Raising a lower bound a few operators at a time: the out-of-plane π electrons of fulminic acid with its N–C–H angle at 155°

Fulminic acid (CHNO, SMILES C#[N+][O-]), with its N–C–H angle set to 155°. Bond lengths in Å: C–N 1.15. We keep 4 electrons in 3 atom-centred combinations of RHF/6-31G orbitals, and freeze the other 18. They are 1 = p(C), 2 = p(N), 3 = p(O).

Let a_p and b_p remove an up and a down electron from orbital p, and E_pq = a_p†a_q + b_p†b_q. Then H = Σ h_pq E_pq + ½ Σ (pq|rs) (E_pq E_rs − δ_qr E_ps) is defined by these rounded integrals, with h_pq = h_qp and (pq|rs) = (qp|rs) = (rs|pq). Any others are set to zero. That can drop small repulsion integrals, apart from their mean field, which we add to h. With that and the rounding, this H is only a model of the active space. Energies are in millihartree.
h11 = −1267, h22 = −1840, h33 = −1814, h12 = −179, h13 = 17, h23 = −160
(11|11) = 624, (11|22) = 376, (11|33) = 213, (22|22) = 795, (22|33) = 388, (33|33) = 809
(12|12) = 5, (23|23) = 4
(11|12) = −4, (11|13) = 8, (11|23) = −6, (22|12) = −13, (22|13) = 2, (22|23) = −10, (33|12) = −7, (33|13) = 9, (33|23) = −7

E₀ is the lowest energy of this finite-basis H for 4 electrons with total spin 0. ⟨H⟩ is linear in the moments γ_pq = ⟨E_pq⟩ and Γ(pq|rs) = ⟨E_pq E_rs⟩ − δ_qr γ_ps, the spin-free one- and two-electron reduced density matrices (RDMs). As H is real, we can take the state to be real, with γ_pq = γ_qp and Γ(pq|rs) = Γ(rs|pq) = Γ(qp|sr). Minimizing ⟨H⟩ over all values of the moments that meet a chosen set of necessary conditions is a semidefinite program, and gives a lower bound (the variational 2-RDM method, or bootstrap).

Our operators are the excitations E_pq, the triplet excitations M_pq = √6 b_p†a_q, the singlet pairs S_pq = b_q a_p + b_p a_q, the triplet pairs T_pq = √6 a_q a_p, the hole pairs S† and T†, and c_p = √2 a_p and c†. The square roots only clear fractions. Averaging a state over all directions of its spin leaves γ and Γ unchanged, so we always do so, for trial states too. Then γ and Γ determine the averages of our operators' products. Normal ordering gives
⟨M_pq†M_rs⟩ = 3δ_pr γ_qs − Γ(qp|rs) − 2Γ(qs|rp)
⟨S_pq†S_rs⟩ = Γ(pr|qs) + Γ(ps|qr)
⟨T_pq†T_rs⟩ = Γ(pr|qs) − Γ(ps|qr)
For holes, add 2δ_pq w_rs + 2δ_rs w_pq − δ_ps w_rq − δ_rq w_ps to each Γ(pq|rs), where w = δ − γ.

The N-representability conditions that we impose are:
- Sum rules, two for the number of electrons and one for the total spin: R = Σ γ_pp − 4, R_pq = Σ_r Γ(pq|rr) − 3γ_pq and V_pq = Σ_r Γ(pr|rq) are zero.
- Box bounds: 0 ≤ γ_pp ≤ 2, 0 ≤ Γ(pp|qq) ≤ 4, and any other γ is within ±1 and Γ within ±2.
- ⟨A†A⟩ ≥ 0 for each single operator A above.
- The square O†O has ⟨O†O⟩ ≥ 0 for every real combination O of the operators in a chosen basis, so that their moment matrix ⟨A†B⟩ is positive semidefinite. It has a block for each type of operator, and the constant 1 counts as type E. Complete blocks give the P (S, T), Q (S†, T†) and G (E, M) conditions. With only two holes, Q alone would already be exact.

This H is small enough to diagonalize, so we do that first. To make a trial state, we take the main kets of the exact lowest state, and optimize and round their amplitudes. This trial state, which we don't normalize, gives an upper bound. In its kets, pq creates the singlet pair a_p†b_q† + a_q†b_p†, and pp creates a_p†b_p†.
ψ = 50|12 33⟩ + 38|22 33⟩ + 30|11 33⟩ − 28|13 22⟩ + 19|11 23⟩ + 6|11 22⟩
Its energy is U ≈ −4740.744, and its correlation energy, counted from the determinant of its most occupied natural orbitals, is 32. The orbitals hold 1.02, 1.22 and 1.76 electrons. By the gap we mean U minus the lower bound, and by a gain or loss a rise or fall of the lower bound. We also solve with complete blocks beforehand, and use that bound and E₀ to judge our progress and decide when to stop.

We start with an empty basis. The bound is then −5241.

At each step we look for single operators or small groups that would rule out the current minimizer, and shortlist them, mainly by cheap estimates that use ψ. We try each candidate by solving again, and keep the one that raises the bound most per operator. Those that we show or work through are picked afterwards: the winner, and a sample that favours large gains and violations. Choices are made before rounding, and ties or very near ties are broken arbitrarily. Gains, losses and computed bounds follow from the rounded gaps, so a very small gain or loss shows as zero. Moments, matrix entries, weights and other diagnostics are each rounded from unrounded values, so they can disagree in the last digits, or show as zero when small. Numbers are computed in floating point unless they are called proved. Proved bounds are rounded outwards, and the windows between them come from the printed numbers, as do percentages. By the minimizer we mean the optimal moments, taken near their analytic centre if they aren't unique.

The dual solution is a certificate: it writes ⟨H⟩ as the bound plus nonnegative terms, such as weighted squares. A term's slack is its value in ψ, so the slacks add up to the gap and show where the bound, or ψ, falls short. In a tight certificate, an operator's square can therefore have a large weight only if the operator nearly annihilates ψ. A certificate's split into squares isn't unique, so squares that we quote in different places can come from different splits. In tables, O combines the new operators, and perhaps some already in the basis, so that its square has a negative average at the minimizer.

Step 1. The gap is 500. We try 22 candidates, and show 8.
Terms with most slack, taking at most one from each block: 356(1 − γ23) has 203; 382(1 − γ12) has 71.
The off-diagonal moments that lower the minimizer's energy most, relative to ψ, are γ23 = 1 (0.43 in ψ; coefficient −320 in ⟨H⟩, counting every term with this moment), γ12 = 1 (0.81 in ψ; coefficient −358 in ⟨H⟩), Γ(12|22) = 2 (0.50 in ψ; coefficient −26 in ⟨H⟩) and Γ(22|23) = 2 (0.31 in ψ; coefficient −20 in ⟨H⟩).
add | O | ⟨O†O⟩ | in ψ | gain
1, E32 | E32 − 0.6 | −0.84 | 0.16 | 113
M12, M21 | M12 − M21 | −12 | 3.6 | 10
M12, M22, M32 | M22 + 0.8 M12 + 0.8 M32 | −16 | <0.1 | 47
M13, M33 | M33 − 0.8 M13 | −7.7 | 0.28 | 4
T12, T13 | T12 − 0.6 T13 | −2.5 | 0.02 | 225
c1, c2, c3 | c1 − c2 + 0.7 c3 | −1.8 | 0.24 | 104
c1†, c2†, c3† | c3† − 0.4 c1† + 0.4 c2† | −1.0 | 0.08 | 302
c2†, c3† | c3† + 0.6 c2† | −0.84 | 0.007 | 225
We keep T12 and T13. To see why T12 and T13 go together, note that T12|13 22⟩ = −T13|12 33⟩. These kets have amplitudes −28 and 50 in ψ, so they cancel in T12 − 0.56 T13. Its square averages to 0.016 in ψ, against 0.73 for T12 alone. The new certificate has T13 in the square of T12 − 0.73 T13, with weight 81.

Step 2. The gap is 274.5. We try 22 candidates, and show 6.
Off the diagonal, the energy is lowered most by γ12 = 1 (0.81 in ψ; coefficient −358 in ⟨H⟩), Γ(12|22) = 2 (0.50 in ψ; coefficient −26 in ⟨H⟩) and Γ(22|23) = 2 (0.31 in ψ; coefficient −20 in ⟨H⟩).
The minimizer has Γ(12|23) = 2 (0.65 in ψ; coefficient 0 in ⟨H⟩), Γ(11|22) = 1.35, Γ(12|21) = 0.30, Γ(13|22) = −1, Γ(22|33) = 2 and Γ(23|32) = −1. For O = T12 − 0.7 T23,
⟨O†O⟩ = [Γ(11|22) − Γ(12|21)] + 0.49[Γ(22|33) − Γ(23|32)] − 1.4[Γ(12|23) − Γ(13|22)] = 1.05 + 1.47 − 4.20 = −1.68, against 0.27 in ψ.
Adding T23 would constrain Γ(12|23) and Γ(12|33), whose box-bound terms have slack 16 + 3 = 19. It gains 76.2.
Other candidates:
add | O | ⟨O†O⟩ | in ψ | gain
E21, E22 | E21 − 0.9 E22 | −2.4 | 0.43 | 24.6
M11, M12, M13 | M12 − 0.8 M11 − 0.8 M13 | −17 | 0.1 | 17.6
M12, M21 | M21 − 0.9 M12 | −10 | 3.2 | 10.0
M12, M22 | M12 + 0.9 M22 | −8.2 | 0.10 | 27.4
c1†, c2† | c2† + 0.8 c1† | −0.31 | 0.10 | 49.7
We keep T23, which takes a triplet pair from p(N) and p(O).

Step 3. The gap is 198.3. We try 22 candidates, and show 10.
Off the diagonal, the energy is lowered most by Γ(12|22) = 2 (0.50 in ψ; coefficient −26 in ⟨H⟩), Γ(22|23) = 2 (0.31 in ψ; coefficient −20 in ⟨H⟩) and γ12 = 0.90 (0.81 in ψ; coefficient −358 in ⟨H⟩).
The minimizer has Γ(12|12) = −2 (0.24 in ψ; coefficient 5 in ⟨H⟩). For A = M12 and B = M21,
⟨A†A⟩ = 3γ22 − 2Γ(11|22) − Γ(12|21) = 0.59
⟨A†B⟩ = −3Γ(12|12) = 6, ⟨B†B⟩ = 3γ11 − 2Γ(11|22) − Γ(12|21) = 0
So O = A − B has ⟨O†O⟩ = −11, against 3.6 in ψ.
Adding M12 and M21 would constrain Γ(12|12), whose box-bound term has slack 11. They gain 10.0.
Other candidates:
add | O | ⟨O†O⟩ | in ψ | gain
E12, E32 | E32 − 0.7 E12 | −1.7 | 0.14 | 16.8
E21, E22 | E21 − E22 | −2.6 | 0.51 | 23.3
M12, M22 | M12 + 0.9 M22 | −8.3 | 0.10 | 28.8
M12, M22, M32 | M12 + M22 + M32 | −27 | 0.3 | 53.3
M13, M33 | M33 − 0.9 M13 | −8.3 | 0.44 | 3.2
M22, M31 | M31 + 0.8 M22 | −5.9 | 0.44 | 18.4
S12, S22 | S22 − 0.9 S12 | −5.0 | 0.49 | 25.1
S11†, S22† | S11† + S22† | −8.0 | 1.9 | 10.0
S12†, S23† | S23† − 0.8 S12† | −4.0 | 0.18 | 18.4
We keep M12, M22 and M32. The operator M22 + 1.8 M32 puts an electron into the bonding combination of p(N) and p(O), φ2 + 1.8φ3 (where φ_p is orbital p), which already holds 2.00 electrons. So its square averages to only 0.042 in ψ, against 1.8 for M22 alone. The new certificate has M22 in the square of M12 + 0.5 M22 + 0.33 M32, with weight 6.0, and its cross terms with M22 supply −18 of the coefficient −26 of Γ(12|22) in ⟨H⟩.

If a square averages to −v at the minimizer, forcing it up to zero should raise the bound by about kv²/2, where k is its stiffness. A new operator often gains more than that, since it allows other squares too. One extra solve gives the stiffness of every square: 1/k = gᵀ(∇²Φ)⁻¹g, where g is the gradient of that average with respect to the independent moments, and Φ = −μ Σ log det is the interior-point solver's barrier, summed over the blocks and scalar inequalities, at the central path's point with μ = gap/200. These estimates can be a poor guide, so we leave them out at steps where box bounds account for much of the gap, and out of a step's table, or its set of worked examples, if that has an estimate far above the gap.

Step 4. The gap is 145.0. We try 22 candidates, and show 9.
Off the diagonal, the energy is lowered most by Γ(13|33) = −2 (−0.42 in ψ; coefficient 18 in ⟨H⟩), γ12 = 0.88 (0.81 in ψ; coefficient −358 in ⟨H⟩), Γ(23|33) = 2 (0.41 in ψ; coefficient −14 in ⟨H⟩) and Γ(12|12) = −2 (0.24 in ψ; coefficient 5 in ⟨H⟩).
The minimizer has Γ(13|33) = −2 (−0.42 in ψ; coefficient 18 in ⟨H⟩), γ33 = 1.78, Γ(11|33) = 1.78, Γ(13|31) = −0.56 and Γ(33|33) = 1.56. For O = M33 − 0.9 M13,
⟨O†O⟩ = [3γ33 − 3Γ(33|33)] + 0.81[3γ33 − 2Γ(11|33) − Γ(13|31)] + 5.4Γ(13|33) = 0.66 + 1.90 − 10.80 = −8.24, against 0.44 in ψ.
Adding M13 and M33 would give the enlarged matrix the lowest eigenvalue −7.8, whose eigenvector's square has stiffness 0.15, which suggests a gain of 4.6. They gain 7.4, and separately they gain 2.4 and 4.0.
Other candidates:
add | lowest eigenvector of the enlarged matrix | eigenvalue −v | eigenvector's square in ψ | k | kv²/2 | gain
E23, E32 | 0.8 E32 + 0.7 E23 | −1.5 | 0.59 | 24 | 27 | 6.4
M11 | 0.7 M32 − 0.6 M11 + 0.3 M12 − 0.2 M22 | −3.7 | 0.37 | 0.61 | 4.2 | 4.0
M13 | 0.8 M12 − 0.6 M13 + 0.04 M32 − 0.03 M22 | −3.3 | 1.1 | 0.47 | 2.6 | 2.4
M21 | 0.7 M21 − 0.7 M12 − 0.2 M22 + … | −6.1 | 1.1 | 4.1 | 76 | 48.6
M23 | 0.7 M32 − 0.7 M23 + 0.1 M22 + 0.06 M12 | −4.7 | 1.2 | 2.0 | 22 | 6.6
S11, S22 | 0.7 S11 + 0.7 S22 | −3.6 | 1.4 | 9.2 | 60 | 10.0
S11†, S22† | 0.7 S11† + 0.7 S22† | −4.0 | 1.0 | 9.3 | 74 | 10.0
S23†, S33† | 0.7 S23† − 0.7 S33† | −3.2 | 0.13 | 1.0 | 5.1 | 2.9
We keep M21, which moves an electron from p(C) to p(N) and flips its spin. Note that M21|11 33⟩ = M22|12 33⟩. These kets have amplitudes 30 and 50 in ψ, so they cancel in M21 − 0.6 M22. Its square averages to 0.30 in ψ, against 0.78 for M21 alone. The new certificate has M21 in the square of M21 − 0.48 M22 + …, with weight 61, and its cross terms with M21 supply −177 of the coefficient −358 of γ12 in ⟨H⟩.

Step 5. The gap is 96.4. We try 22 candidates, and show 10.
Terms with most slack: the square of M21 + 0.47 M12 − 0.2 M22 + … with weight 49 has 20; the square of T23 − 0.63 T12 − 0.58 T13 with weight 39 has 16.
(a) The minimizer has Γ(13|33) = −2 (−0.42 in ψ; coefficient 18 in ⟨H⟩), γ33 = 1.58, Γ(11|33) = 1.75, Γ(13|31) = −0.50 and Γ(33|33) = 1.16. For O = M13 − M33,
⟨O†O⟩ = [3γ33 − 2Γ(11|33) − Γ(13|31)] + [3γ33 − 3Γ(33|33)] + 6Γ(13|33) = 1.74 + 1.26 − 12.00 = −9.00, against 0.66 in ψ.
Adding M13 and M33 would give eigenvalue −7.7 and stiffness 0.13, so we expect 3.9. They gain 16.6, and separately they gain 2.0 and 13.3.
(b) The minimizer has Γ(23|23) = −2 (0.04 in ψ; coefficient 4 in ⟨H⟩) and Γ(22|22) = 0.50. For O = S22 + 0.8 S33,
⟨O†O⟩ = 2Γ(22|22) + 1.28Γ(33|33) + 3.2Γ(23|23) = 1.00 + 1.48 − 6.40 = −3.92, against 3.3 in ψ.
Adding S22 and S33 would give eigenvalue −2.4 and stiffness 8.8, so we expect 25. They gain 4.9.
(c) The minimizer has γ22 = 1.25, Γ(22|33) = 1.83 and Γ(23|32) = −0.66. For O = M32 − 0.9 M23,
⟨O†O⟩ = [3γ22 − 2Γ(22|33) − Γ(23|32)] + 0.81[3γ33 − 2Γ(22|33) − Γ(23|32)] + 5.4Γ(23|23) = 0.75 + 1.41 − 10.80 = −8.64, against 2.4 in ψ.
Adding M23 would give eigenvalue −5.3 and stiffness 2.7, so we expect 38. It gains 56.0.
Gains from other candidates: E23 and E32 → 5.1; M11 → 13.3; M11 and M13 → 16.6; M11, M13 and M33 → 16.6; M13 → 2.0; M31 → 6.1; S11† and S22† → 45.1.
We keep M23, which moves an electron from p(O) to p(N) and flips its spin. The new certificate has M23 in the square of M21 + 0.38 M23 + 0.33 M12 − 0.03 M32 + …, with weight 68, and its cross terms with M23 supply all of the coefficient 4 of Γ(23|23) in ⟨H⟩.

Step 6. The gap is 40.4. We try 22 candidates, and show 11.
Slack in each block or other part of the certificate, leaving out any that rounds to zero: box bounds 8.6, single operators 6.5, M 17.9, T 7.4.
Terms with most slack: the square of M12 − 0.49 M32 + 0.41 M22 − 0.06 M21 + … with weight 76 has 14; the square of T13 − 0.93 T12 − 0.28 T23 with weight 56 has 7.
(a) The minimizer has Γ(12|31) = −2 (−0.72 in ψ; coefficient 0 in ⟨H⟩), Γ(11|23) = −0.37 (0.57 in ψ; coefficient −12 in ⟨H⟩), γ11 = 1.13, γ22 = 1.30, γ33 = 1.57, Γ(11|11) = 0.27, Γ(22|33) = 1.81, Γ(23|23) = 0.19 and Γ(23|32) = −0.79. For O = M11 − 0.9 M32 − 0.8 M23,
⟨O†O⟩ = [3γ11 − 3Γ(11|11)] + 0.81[3γ22 − 2Γ(22|33) − Γ(23|32)] + 0.64[3γ33 − 2Γ(22|33) − Γ(23|32)] + 3.4[Γ(11|23) + 2Γ(12|31)] − 4.32Γ(23|23) = 2.58 + 0.87 + 1.20 − 14.86 − 0.82 = −11.03, against 0.7 in ψ.
Adding M11 would give eigenvalue −5.3 and stiffness 1.1, so we expect 15. It gains 6.4.
(b) The minimizer has Γ(13|33) = −2 (−0.42 in ψ; coefficient 18 in ⟨H⟩) and Γ(23|33) = 1.56 (0.41 in ψ; coefficient −14 in ⟨H⟩). For A = S33†, B = S13† and C = S23†,
⟨A†A⟩ = 4 − 4γ33 + 2Γ(33|33) = 0
⟨A†B⟩ = −2γ13 + 2Γ(13|33) = −2.98, ⟨B†B⟩ = 2 − γ11 − γ33 + Γ(11|33) + Γ(13|31) = 0.70
⟨A†C⟩ = −2γ23 + 2Γ(23|33) = 2.03, ⟨B†C⟩ = −γ12 + Γ(12|33) + Γ(13|32) = 1.14, ⟨C†C⟩ = 2 − γ22 − γ33 + Γ(22|33) + Γ(23|32) = 0.16
So O = A + 0.8B − 0.7C has ⟨O†O⟩ = −8.4, against 0.72 in ψ.
Adding S13†, S23† and S33† would give eigenvalue −3.9 and stiffness 4.0, so we expect 30. They gain 7.4.
(c) The minimizer has Γ(12|12) = 0.17 and Γ(22|22) = 0.70. For O = S11† − 0.7 S22†,
⟨O†O⟩ = [4 − 4γ11 + 2Γ(11|11)] + 0.49[4 − 4γ22 + 2Γ(22|22)] − 2.8Γ(12|12) = 0.02 + 0.10 − 0.48 = −0.36, against 0.12 in ψ.
Adding S11† and S22† would give eigenvalue −0.25 and stiffness 870, so we expect 27. They gain 19.7.
Gains from other candidates: E11, E31 and E33 → 3.2; E31, E32 and E33 → 7.8; M11, M13 and M33 → 22.5; M13 → 6.9; M33 → 6.4; S13, S23 and S33 → 8.7; S11† and S13† → 3.7; S11†, S13† and S33† → 24.8.
We keep S11† and S22†. Note that S22†|11 33⟩ = S11†|22 33⟩. These kets have amplitudes 30 and 38 in ψ, so they cancel in S22† − 0.79 S11†. Its square averages to less than 0.0001 in ψ, against 0.37 for S22† alone. The new certificate has S11† in the square of S22† − 0.83 S11†, with weight 93.

Step 7. The gap is 20.70. We try 22 candidates, and show 7.
The minimizer has Γ(11|23) = −0.57 (0.57 in ψ; coefficient −12 in ⟨H⟩), Γ(12|31) = −2 (−0.72 in ψ; coefficient 0 in ⟨H⟩), γ22 = 1.27, γ23 = 0.48, γ33 = 1.69, Γ(11|22) = 1.12, Γ(11|33) = 1.70, Γ(12|21) = 0.19 and Γ(13|31) = −0.50. For O = M12 − 0.9 M13,
⟨O†O⟩ = [3γ22 − 2Γ(11|22) − Γ(12|21)] + 0.81[3γ33 − 2Γ(11|33) − Γ(13|31)] − 1.8[3γ23 − 2Γ(11|23) − Γ(12|31)] = 1.38 + 1.76 − 8.24 = −5.10, against 1.8 in ψ.
Adding M13 would constrain Γ(12|33) and Γ(12|31), whose box-bound terms have slack 2.9 + 2.6 = 5.5. It gains 5.77.
Other candidates:
add | O | ⟨O†O⟩ | in ψ | gain
E21, E31 | E31 + 0.8 E21 | −1.9 | 0.08 | 2.36
M11 | M32 − 0.8 M11 | −5.2 | 0.42 | 5.94
M11, M13, M33 | M13 − 0.8 M33 + 0.6 M11 | −12 | 1.3 | 12.51
M31 | M31 − 0.9 M21 | −4.9 | 1.6 | 5.64
S13, S23, S33 | S13 + S33 − 0.9 S23 | −12 | 0.9 | 8.43
S13†, S23†, S33† | S33† + 0.8 S13† − 0.7 S23† | −8.7 | 0.72 | 18.76
We keep S13†, S23† and S33†. The operator S13† − 0.5 S11† puts an electron into the combination of orbitals φ3 − 0.5φ1, which already holds 1.97 electrons. So its square averages to only 0.034 in ψ, against 0.32 for S13† alone. The new certificate has S13† in the square of S13† − 0.46 S11† − 0.46 S33† − 0.01 S23† + …, with weight 143, and its cross terms with S13† supply −3.0 of the coefficient −14 of Γ(12|33) in ⟨H⟩.

Step 8. The gap is 1.940. We try 7 candidates, and show 3.
Terms with most slack: the square of M22 − 0.55 M21 + 0.53 M12 + 0.45 M32 + … with weight 127 has 1.68.
The minimizer has Γ(13|23) = 0 (−0.06 in ψ; coefficient 0 in ⟨H⟩). For A = M32, B = M12, C = M13 and D = M23,
⟨A†A⟩ = 3γ22 − 2Γ(22|33) − Γ(23|32) = 0.55
⟨A†B⟩ = −Γ(12|23) − 2Γ(13|22) = 0.78, ⟨B†B⟩ = 3γ22 − 2Γ(11|22) − Γ(12|21) = 1.37
⟨A†C⟩ = −3Γ(13|23) = 0, ⟨B†C⟩ = 3γ23 − 2Γ(11|23) − Γ(12|31) = 0.89, ⟨C†C⟩ = 3γ33 − 2Γ(11|33) − Γ(13|31) = 2.44
⟨A†D⟩ = −3Γ(23|23) = −0.12, ⟨B†D⟩ = −3Γ(12|32) = −0.53, ⟨C†D⟩ = −2Γ(12|33) − Γ(13|32) = −2.12, ⟨D†D⟩ = 3γ33 − 2Γ(22|33) − Γ(23|32) = 2.13
So O = A − 0.8B + 0.7C + 0.6D has ⟨O†O⟩ = −0.27, against 0.011 in ψ.
Adding M13 would give eigenvalue −0.13 and stiffness 0.0014, so we expect less than 0.001. It gains 1.911.
Other candidates:
add | eigenvector | −v | in ψ | k | kv²/2 | gain
M31 | 0.7 M21 + 0.6 M31 + 0.2 M23 + 0.2 M12 + … | −0.053 | 0.0032 | 0.0064 | <0.001 | 0.073
S12† | 0.7 S33† − 0.5 S12† − 0.4 S11† − 0.2 S22† + … | −0.11 | <0.001 | 0.0024 | <0.001 | 1.911
We keep M13, which moves an electron from p(O) to p(C) and flips its spin. The operator M13 + 1.1 M23 puts an electron into the bonding combination of p(C) and p(N), φ1 + 1.1φ2, which already holds 1.94 electrons. So its square averages to only 0.36 in ψ, against 2.4 for M13 alone. The new certificate has M13 in the square of M22 + 0.98 M12 − 0.54 M23 − 0.5 M13 + …, with weight 44, and its cross terms with M13 supply −129 of the coefficient −320 of γ23 in ⟨H⟩.

With 14 operators added, the bound is −4740.773 and the gap is 0.029. We stop here, because little is left to gain in this way.

Completing every block, which gives all of P, Q and G, would leave a gap of 0.029. Adding the T1 and T2 conditions as well, ⟨O†O + OO†⟩ ≥ 0 for every cubic O, would leave 0.029.

For a proof in whole numbers, we take the conditions that we chose, and leave out operators or split blocks wherever that loses little. We then search for whole numbers near their sum-of-squares certificate for 40⟨H⟩, by lattice reduction and simulated annealing, having found nothing good enough for 10⟨H⟩ or 20⟨H⟩. Each Gram matrix Z below is given by its lower triangle. It is positive semidefinite, since in Gaussian elimination every pivot is positive, and so Σ Z_AB ⟨A†B⟩ ≥ 0.

M22: 3957
M21: −2167 2887
M32: 1580 186 2054
M12: 2287 −670 706 1938
M23: −1470 1340 70 −906 853
M13: −860 332 0 −860 458 438
Pivots: 3957, 1700, 773, 0.40, 0.73, 0.05

S33†: 11315
S23†: 1270 4566
S13†: −1639 627 4144
S22†: 145 1375 −1080 3026
S11†: 0 498 −1659 −955 2242
Pivots: 11315, 4423, 3758, 2151, 0.06

Sum rules: −26468 R + 6587 R11 + 18 R12 + 6624 R13 + 18103 R22 − 3920 R23 − 1335 R33 + 1409 V11 − 338 V12 + 652 V13 + 3616 V22 − 1720 V23 − 5115 V33
Subtract the averages of all these from 40⟨H⟩. For example, these coefficients of 40⟨H⟩ split as follows:
γ12: −14320 = −13002 (M) − 1254 (S†) − 54 (sum rules) − 10 (remainder)
γ13: 1360 = 8040 (M) + 13192 (S†) − 19872 (sum rules)
γ23: −12800 = −13980 (M) − 10580 (S†) + 11760 (sum rules)
Γ(11|23): −480 = 3440 (M) − 3920 (sum rules)
Γ(12|22): −1040 = −720 (M) − 320 (sum rules)
Γ(12|33): −560 = −1832 (M) + 1254 (S†) + 18 (sum rules)
Γ(13|33): 720 = −6556 (S†) + 7276 (sum rules)
Γ(22|23): −800 = −660 (M) + 5500 (S†) − 5640 (sum rules)
The remainder is −189624 − 10γ12, which by the box bounds is at least −189634.
So E₀ ≥ −189634/40. The computed bound was −4740.773, so this shorter proof gives up 0.077.

With the trial state, we have proved −4740.850 ≤ E₀ ≤ −4740.743, a window of 0.107, or 0.33% of ψ's correlation energy. Our earlier diagonalization gave E₀ ≈ −4740.772, so the lower bound is off by 0.078 and the upper by 0.029.